A characteristic polynomial for hard-core bosons on a wheel with five spokes

The bonds ⟨ij⟩ are 1–2, 1–5, 1–6, 2–3, 2–6, 3–4, 3–6, 4–5, 4–6, 5–6. N bosons, at most one to a site, have H = Σ [V nᵢnⱼ − t(bᵢ†bⱼ + bⱼ†bᵢ)]. Enclose the lowest eigenvalue E₀ for
  (a) N = 2; t = 2; V = 1
  (b) N = 2; t = 2 on 1–2, 1–5, 2–3, 3–4, 4–5 and 1 elsewhere; V = 8
  (c) N = 2; t = 1; V = 8
  (d) N = 2; t = 1; V = −2

Bounds are rounded outwards (lower ones down, upper ones up). Percentages come from the rounded numbers as printed.

(a) No off-diagonal element is positive, so by Perron–Frobenius some ground state is nonnegative and has every symmetry. Up to the site permutations (1 2 3 4 5) and (1 2)(3 5), the amplitudes (with their weights) are ψ₁ on 110000 (5), ψ₂ on 101000 (5), ψ₃ on 100001 (5). The weight w counts the configurations that share an amplitude. H is symmetric for the squared norm Σ wψ², and ⟨H⟩ = Σ wψ(Hψ)/Σ wψ². On the amplitudes, H acts as
  (Hψ)₁ = ψ₁ − 4ψ₂ − 4ψ₃
  (Hψ)₂ = −4ψ₁ − 4ψ₂ − 4ψ₃
  (Hψ)₃ = −4ψ₁ − 4ψ₂ − 3ψ₃
The sums of the principal minors, size by size, are 1 − 4 − 3 = −6; −20 − 19 − 4 = −43; −20. So q(x) = det(x − H) = x³ + 6x² − 43x + 20.

Expand about a whole number just below the spectrum: q(−11 + u) = u³ − 27u² + 188u − 112. The roots u are real because H is Hermitian, and positive because the signs alternate. With cₖ the coefficient of uᵏ, Σ 1/u = −c₁/c₀ and Σ 1/u² = (c₁² − 2c₀c₂)/c₀², and each sum exceeds the term of the lowest root. Σ 1/u = 47/28 gives E₀ ≥ −10.4043 (Newton's step), and Σ 1/u² = (188² − 2·112·27)/112² gives E₀ ≥ −11 + 112/√29296 ≥ −10.3457. The quotient of the sums is a weighted mean of the roots, so E₀ ≤ −11 + 188·112/29296 ≤ −10.2812. The trial state ψ = (5, 8, 7) has Hψ = (−55, −80, −73) and ⟨H⟩ = (−1375 − 3200 − 2555)/(125 + 320 + 245) = −31/3 ≤ −10.3333.

Hence −10.3457 ≤ E₀ ≤ −10.3333, a gap of 0.12% of the trial energy's depth below the best unsymmetrized configuration (at 0). Numerically (uncertified) E₀ ≈ −10.3439, so the upper bound has 85% of the slack.

(b) Now
  (Hψ)₁ = 8ψ₁ − 4ψ₂ − 2ψ₃
  (Hψ)₂ = −4ψ₁ − 4ψ₂ − 2ψ₃
  (Hψ)₃ = −2ψ₁ − 2ψ₂ + 4ψ₃
The minors add to 8 − 4 + 4 = 8; −48 + 28 − 20 = −40; −240. So q(x) = x³ − 8x² − 40x + 240.

Now q(−6 + u) = u³ − 26u² + 164u − 24. Σ 1/u = 41/6 gives E₀ ≥ −5.8537, and Σ 1/u² = (164² − 2·24·26)/24² gives E₀ ≥ −6 + 24/√25648 ≥ −5.8502. Their quotient gives E₀ ≤ −6 + 164·24/25648 ≤ −5.8465. The trial state ψ = (4, 12, 3) has Hψ = (−22, −70, −20) and ⟨H⟩ = (−440 − 4200 − 300)/(80 + 720 + 45) = −76/13 ≤ −5.8461.

Hence −5.8502 ≤ E₀ ≤ −5.8465, a gap of 0.063% of the upper bound's depth below the best unsymmetrized configuration (at 0). Numerically E₀ ≈ −5.85012, so the upper bound has 98% of the slack.

(c) Now
  (Hψ)₁ = 8ψ₁ − 2ψ₂ − 2ψ₃
  (Hψ)₂ = −2ψ₁ − 2ψ₂ − 2ψ₃
  (Hψ)₃ = −2ψ₁ − 2ψ₂ + 6ψ₃
The minors add to 8 − 2 + 6 = 12; −20 + 44 − 16 = 8; −160. So q(x) = x³ − 12x² + 8x + 160.

Now q(−4 + u) = u³ − 24u² + 152u − 128. Σ 1/u = 19/16 gives E₀ ≥ −3.1579, and Σ 1/u² = (152² − 2·128·24)/128² gives E₀ ≥ −4 + 128/√16960 ≥ −3.0172. Their quotient gives E₀ ≤ −4 + 152·128/16960 ≤ −2.8528. The trial state ψ = (1, 4, 1) has Hψ = (−2, −12, −4) and ⟨H⟩ = (−10 − 240 − 20)/(5 + 80 + 5) = −3.

Hence −3.0172 ≤ E₀ ≤ −3, a gap of 0.57% of the trial energy's depth below the best unsymmetrized configuration (at 0). Numerically E₀ ≈ −3.0093, so the upper bound has 54% of the slack.

(d) Now
  (Hψ)₁ = −2ψ₁ − 2ψ₂ − 2ψ₃
  (Hψ)₂ = −2ψ₁ − 2ψ₂ − 2ψ₃
  (Hψ)₃ = −2ψ₁ − 2ψ₂ − 4ψ₃
The minors add to −2 − 2 − 4 = −8; 4 + 4 = 8; 0. So q(x) = x³ + 8x² + 8x = x(x² + 8x + 8). The lowest root is E₀ = −4 − 2√2 ≈ −6.8284.